Choosing moments to bound the energy of a C₁₁H₁₁ anion with one pentagon in the Hubbard model

The neutral parent is C₁₁H₁₁, with the SMILES [CH2]C(C=C)=C1C=CC(C=C)=C1. Its 11 carbons, numbered in that order, have one π orbital each, and the 11 bonds are 1–2–3–4, 5–6–7–8–9–10, 2–5, 5–11 and 8–11. The Hamiltonian is H = −t Σ hᵢⱼ + U Σ nᵢ↑nᵢ↓, where hᵢⱼ = Σσ (c†ᵢσ cⱼσ + h.c.) hops along a bond. Here t = 1 and U = 3, so energies are in units of t.

E₀ is the lowest energy of this finite lattice model with 12 π electrons. Which of nine families of constraints raise a lower bound on it most cheaply?

Bounds are rounded outwards (lower ones down, upper ones up). Unless stated otherwise, gaps and percentages come from the printed numbers.

The Hückel levels are −2.2968, −1.7679, −1.2038, −0.7548, −0.5366, −0.3365, 0.6064, 0.9022, 1.3479, 1.9206 and 2.1193, so 12 free electrons close a shell below a gap of 0.9429, at a total of −13.79. With the interaction, the best determinant found, which breaks spin symmetry with |n↑ − n↓| up to 0.77, gives E₀ ≤ −4.382, and a Lanczos vector of spin 0 over 213,444 determinants gives E₀ ≤ −5.762. Their difference, 1.380, serves as the correlation energy.

A ground state makes the matrix ⟨A†B⟩ positive semidefinite for A, B in any list of operators, and has ⟨A†(Σnᵢ − 12)⟩ = 0, so the least ⟨H⟩ under these conditions is a lower bound. The first list has 1, cᵢσ, nᵢ, nᵢ↑nᵢ↓, cᵢ↑cᵢ↓, the spins Sᵢ and their adjoints. Averaging over spin rotations leaves 407 unknown moments, and the bound is −10.793. No state has the optimal moments found. They make atom 3 empty, single and double with probabilities p₀ = 0.000, p₁ = 1.000 and p₂ = 0.000, for which Cauchy–Schwarz limits √(⟨h₂₃⟩² + ⟨h₃₄⟩²) to √(8p₁)(√p₀ + √p₂) = 0.00, yet they have √(0.823² + 1.815²) = 1.99.

At atom 2 the equations of motion are
  [c₂↑, H] = −c₁↑ − c₃↑ − c₅↑ + 3n₂↓c₂↑,
  [n₂↓c₂↑, H] = 3n₂↓c₂↑ − (n₂↓c₁↑ − S⁻₂c₁↓ + c†₁↓c₂↑c₂↓) − (n₂↓c₃↑ − S⁻₂c₃↓ + c†₃↓c₂↑c₂↓) − (n₂↓c₅↑ − S⁻₂c₅↓ + c†₅↓c₂↑c₂↓).
They suggest some of these nine candidates, each taken together with adjoints, spin-rotated images and i ↔ j:
- Hubbard operators: nᵢ↓cᵢ↑ on the 11 atoms
- bond hops: c†ᵢσ cⱼσ′ on the 11 bonds
- spin-dressed electrons: Sᶻᵢcⱼ↑ + S⁻ᵢcⱼ↓ on the 11 bonds
- pair-dressed holes: c†ⱼ↓cᵢ↑cᵢ↓ on the 11 bonds
- exchange operators: Sᵢ·Sⱼ on the 11 bonds
- spin-dressed Hubbard operators: Sᶻᵢ(nⱼ↓ − ½)cⱼ↑ + S⁻ᵢ(nⱼ↑ − ½)cⱼ↓ on the 11 bonds
- distant spin dressings: Sᶻᵢcₖ↑ + S⁻ᵢcₖ↓ on the 14 pairs i, k two bonds apart
- two-site density matrices: ρ ⪰ 0 on the 11 bonds
- three-site density matrices: ρ ⪰ 0 on the 14 connected triples

Each round tries every candidate left. The table gives the share of the remaining gap that it closes, and in brackets the moments that it adds. Of those that close at least 2% and a third of the round's largest share, the best per added moment is kept. A row ends when its family is kept, and too large means over 3500 moments. Nothing tried in round 6 reaches 2%, so we stop there. Figures for sets whose bounds aren't printed use unrounded values.

candidate | round 1 | round 2 | round 3 | round 4 | round 5 | round 6
Hubbard operators | 87% (165) | 77% (132)
bond hops | 79% (525) | 64% (503) | 7% (503) | 7% (461) | 1% (461) | 1% (377)
spin-dressed electrons | 0% (437) | 46% (404) | 57% (602)
pair-dressed holes | 55% (412) | 27% (390) | 12% (588) | 19% (930) | 13% (1286) | too large
exchange operators | 0% (253) | 0% (253) | 0% (253) | 0% (253) | 0% (239) | 0% (183)
spin-dressed Hubbard operators | 0% (493) | 19% (460) | 18% (602) | 40% (874)
distant spin dressings | 0% (631) | 14% (631) | 43% (823) | 50% (1263) | too large | too large
two-site density matrices | 45% (33)
three-site density matrices | 76% (1027) | 56% (994) | 40% (952) | 34% (798) | 21% (700)

round | added | moments | largest block | seconds for the kept set | E₀ ≥ | gap/correlation energy
1 | two-site density matrices | 440 | 22 | 0.4 | −8.514 | 199%
2 | Hubbard operators | 572 | 22 | 0.6 | −6.403 | 46%
3 | spin-dressed electrons | 1174 | 44 | 1.4 | −6.040 | 20%
4 | spin-dressed Hubbard operators | 2048 | 66 | 5.2 | −5.930 | 12%
5 | three-site density matrices | 2748 | 66 | 11 | −5.895 | 9.6%

The spin-dressed electrons work together with the two-site density matrices: they raise the bound by under 0.001 in round 1, but by 1.266 in round 2. Once the Hubbard operators are in, the gain from bond hops falls from 1.764 to 0.042. Leaving one family out of the final set multiplies its gap by 1.00 (two-site density matrices), 3.0 (Hubbard operators), 2.1 (spin-dressed electrons), 1.37 (spin-dressed Hubbard operators) and 1.26 (three-site density matrices).

Here are some uncertified moments of the optima found, beside the trial state's. Spin correlations are left out where the energy needn't fix them yet.

moment | round 1 | round 2 | round 5 | trial state
⟨n₁⟩ | 1.090 | 1.062 | 1.057 | 1.048
⟨n₂⟩ | 1.043 | 1.085 | 1.049 | 1.032
⟨n₃⟩ | 0.993 | 1.047 | 1.020 | 1.008
⟨n₄⟩ | 1.012 | 1.039 | 1.023 | 1.010
⟨n₅⟩ | 1.134 | 1.143 | 1.155 | 1.167
⟨n₁↑n₁↓⟩ | 0.122 | 0.109 | 0.132 | 0.132
⟨n₂↑n₂↓⟩ | 0.092 | 0.197 | 0.182 | 0.170
⟨n₃↑n₃↓⟩ | 0.069 | 0.155 | 0.142 | 0.132
⟨n₄↑n₄↓⟩ | 0.079 | 0.107 | 0.116 | 0.108
⟨n₅↑n₅↓⟩ | 0.169 | 0.230 | 0.259 | 0.274
⟨h₁₂⟩ | 1.138 | 1.229 | 1.318 | 1.375
⟨h₂₃⟩ | 1.323 | 0.951 | 0.781 | 0.725
⟨h₂₅⟩ | 0.938 | 0.806 | 0.791 | 0.724
⟨h₃₄⟩ | 1.402 | 1.387 | 1.465 | 1.489
⟨h₅₆⟩ | 1.201 | 1.021 | 1.045 | 1.052
⟨S₁·S₂⟩ | – | – | −0.391 | −0.421
⟨S₂·S₃⟩ | – | – | −0.128 | −0.114
⟨S₂·S₅⟩ | – | – | −0.103 | −0.082
⟨S₃·S₄⟩ | – | – | −0.489 | −0.510

The mean occupations per one-electron orbital, each rounded on its own, are:

level | round 1 | round 2 | round 5 | trial state
−2.2968 | 1.964 | 1.997 | 1.954 | 1.936
−1.7679 | 1.971 | 1.962 | 1.916 | 1.908
−1.2038 | 1.932 | 1.869 | 1.879 | 1.871
−0.7548 | 1.976 | 1.776 | 1.824 | 1.833
−0.5366 | 1.963 | 1.713 | 1.824 | 1.859
−0.3365 | 1.943 | 1.621 | 1.768 | 1.830
0.6064 | 0.116 | 0.507 | 0.332 | 0.260
0.9022 | 0.021 | 0.280 | 0.202 | 0.186
1.3479 | 0.034 | 0.136 | 0.132 | 0.133
1.9206 | 0.049 | 0.077 | 0.091 | 0.095
2.1193 | 0.032 | 0.060 | 0.078 | 0.090

With the multipliers checked in interval arithmetic, the families kept give −5.895 ≤ E₀ ≤ −5.762. For other values of U, here is the bracket with the first list and Hubbard operators, and the share of it that one more family closes.

U | 1 | 2 | 4 | 8 | 16
E₀ ≤ | −10.721 | −8.062 | −3.754 | 2.512 | 12.035
E₀ ≥ | −10.841 | −8.450 | −4.667 | 1.071 | 10.327
bond hops | 2% | 3% | 3% | 2% | 1%
spin-dressed electrons | 61% | 60% | 56% | 55% | 57%
pair-dressed holes | 13% | 10% | 7% | 4% | 3%
exchange operators | 0% | 0% | 0% | 0% | 0%
spin-dressed Hubbard operators | 20% | 17% | 15% | 19% | 31%
distant spin dressings | 47% | 46% | 43% | 40% | 37%
two-site density matrices | 1% | 3% | 6% | 29% | 57%
three-site density matrices | 29% | 38% | 47% | 61% | 77%